Saturation field of competing exchange on the Cairo pentagonal lattice, J = (−1, 0.8)

Spins 1/2 sit on the infinite Cairo pentagonal lattice (the dual of the tiling 3².4.3.4). Its 2D cell has six sites (A1, A2, B1 to B4), and B2(0,−1) is B2 shifted by (0,−1) cells. Each cell's ten bonds form two symmetry classes:
class 1, J₁ = −1: A1–B1, A1–B2(0,−1), A1–B3, A1–B4, A2–B1(1,0), A2–B2, A2–B3, A2–B4(1,1) (making a connected net)
class 2, J₂ = 0.8: B1–B2, B3–B4(1,0) (making dimers)
H = Σ J Sᵢ·Sⱼ − h Σ Sᶻᵢ counts each bond once, with ħ = 1. Bound h*, the least h at which the fully polarized state is a ground state.

Bounds are rounded outwards (lower ones down, upper ones up). Gaps and percentages come from the printed bounds.

Let p₁, p₂ average the singlet projector Π = 1/4 − S·S by class, and n average ν = 1/2 − Sᶻ. A cell's energy exceeds the polarized state's by 8p₁ − 1.6 p₂ + 6hn. Since 0 ≤ Πᵢⱼ ≤ νᵢ + νⱼ, and the antiferromagnetic couplings sum to 0 at A1 and 0.8 at B1, h* ≤ 0.8.

Give a magnon, or one flipped spin, the amplitudes u = 4, −4, 9, −9, 0, 0 on A1, A2, B1, B2, B3, B4, changing sign with each step along the first or second axis. A bond's Π is then (Δu)²/2, and by class Σ(Δu)² is 4 × 4² + 4 × 5² = 164 and 324. So h* ≥ (−164 + 0.8 × 324)/(2 × 194) = 119/485 > 0.245.

Each of these optimized states lies below the polarized one for h under its entry, by interval arithmetic.
state | h* ≥
two magnons over 3000 nearby relative positions, with Bloch phases (0°, 0°) per cell | 0.249
two 12-site clusters, repeated by (2,−2) (1,1), with n = 0.18 | 0.237
one 12-site cluster joined by three 4-site gates, repeated by (1,1) (1,−1), with n = 0.25 | 0.244
A search for compact bound states of three or four magnons found none that beats one magnon.

Spread the coefficients of 8p₁ − 1.6 p₂ + 6hn over a cluster to make an operator W, perhaps with added terms whose weights cancel over equivalent places. If W ≥ 0, then summing its symmetry copies shows that no state lies below the polarized one, so h* ≤ h. Here are six of 50 clusters tried with tuned weights, each the best trade-off of bound and simplicity in its size range, except V, picked as a weaker contrast:
I, B1 with two of its three neighbours and two further sites: B1, A1, A2(−1,0), B4, B3(−1,0)
II, a class-1 bond with four of its five neighbours and one further site: A1, B1, B2, B3, B4, A2(−1,0), B3(−1,0)
III, a class-1 bond with four of its five neighbours and two further sites: A1, B1, B2, B3, B4, A2(−1,0), B3(−1,0), A2
IV, a class-2 bond with its four neighbours and six further sites: B1, B2, A1, A2, A1(0,1), A2(−1,0), B3, B4(0,1), B4, B3(−1,0), B3(0,1), B4(1,1)
V, a class-2 bond with its four neighbours and six further sites: B1, B2, A1, A2, A1(0,1), A2(−1,0), B3, B4(0,1), B1(1,0), B1(0,1), B2(−1,0), B2(0,−1)
VI, a class-2 bond with its four neighbours and eight further sites: B1, B2, A1, A2, A1(0,1), A2(−1,0), B3, B4(0,1), B4(1,0), B3(−1,1), B4, B3(−1,0), B3(0,1), B4(1,1)
The table has the best h at which a search by Newton's method certified each, to 0.001, with the number of free weights in brackets.
cluster | sites | equal weights | tuned weights | added pair terms | added three-site terms | gap relative to 0.249 | seconds
I | 5 | 0.726 | 0.375 (2) | 0.364 (4) | none free | 46% | 0.6
II | 7 | 0.684 | 0.367 (10) | 0.327 (34) | 0.320 (87) | 29% | 3
III | 8 | 0.547 | 0.350 (13) | 0.322 (45) | 0.315 (126) | 27% | 12
IV | 12 | 0.607 | 0.321 (5) | 0.311 (17) | not run | 25% | 8
V | 12 | 2.093 | 0.357 (4) | 0.310 (16) | not run | 24% | 23
VI | 14 | 0.545 | 0.315 (7) | 0.302 (27) | not run | 21% | 36

At h = 0.32, number the sites of VI from 1 to 14 and share out these weights evenly:
Π, class 1, total 8: 3.89 over 1–3, 1–6, 2–4, 2–5; 2.43 over 3–7, 4–7, 5–8, 6–8; 1.68 over 3–11, 4–14, 5–13, 6–12
Π, class 2, total −1.6: −0.72 over 1–2; −0.22 over 7–9, 8–10; −0.66 over 11–12, 13–14
ν, A sites, total 0.64: 0.64 over 3, 4, 5, 6
ν, B sites, total 1.28: 0.55 over 1, 2; −0.27 over 7, 8; 0.19 over 9, 10; 0.81 over 11, 12, 13, 14
With 1 to 6 flipped spins, W's lowest levels are 0.0064, 0.019, 0.0076, 0.0075, 0.022, 0.10, and no other sector of flipped spins goes below the least of them. Interval Cholesky factorization proves W ≥ 0.0063 outside the polarized state, where it vanishes, so h* ≤ 0.32. The table's 0.315 comes from a separate certificate at that h, with the weights tuned to seven decimals.

The best upper bound is the table's entry for VI with added pair terms, whose certificate isn't printed. So 0.249 ≤ h* ≤ 0.302. Cluster VI closes 90% of the distance from 0.8 to 0.249.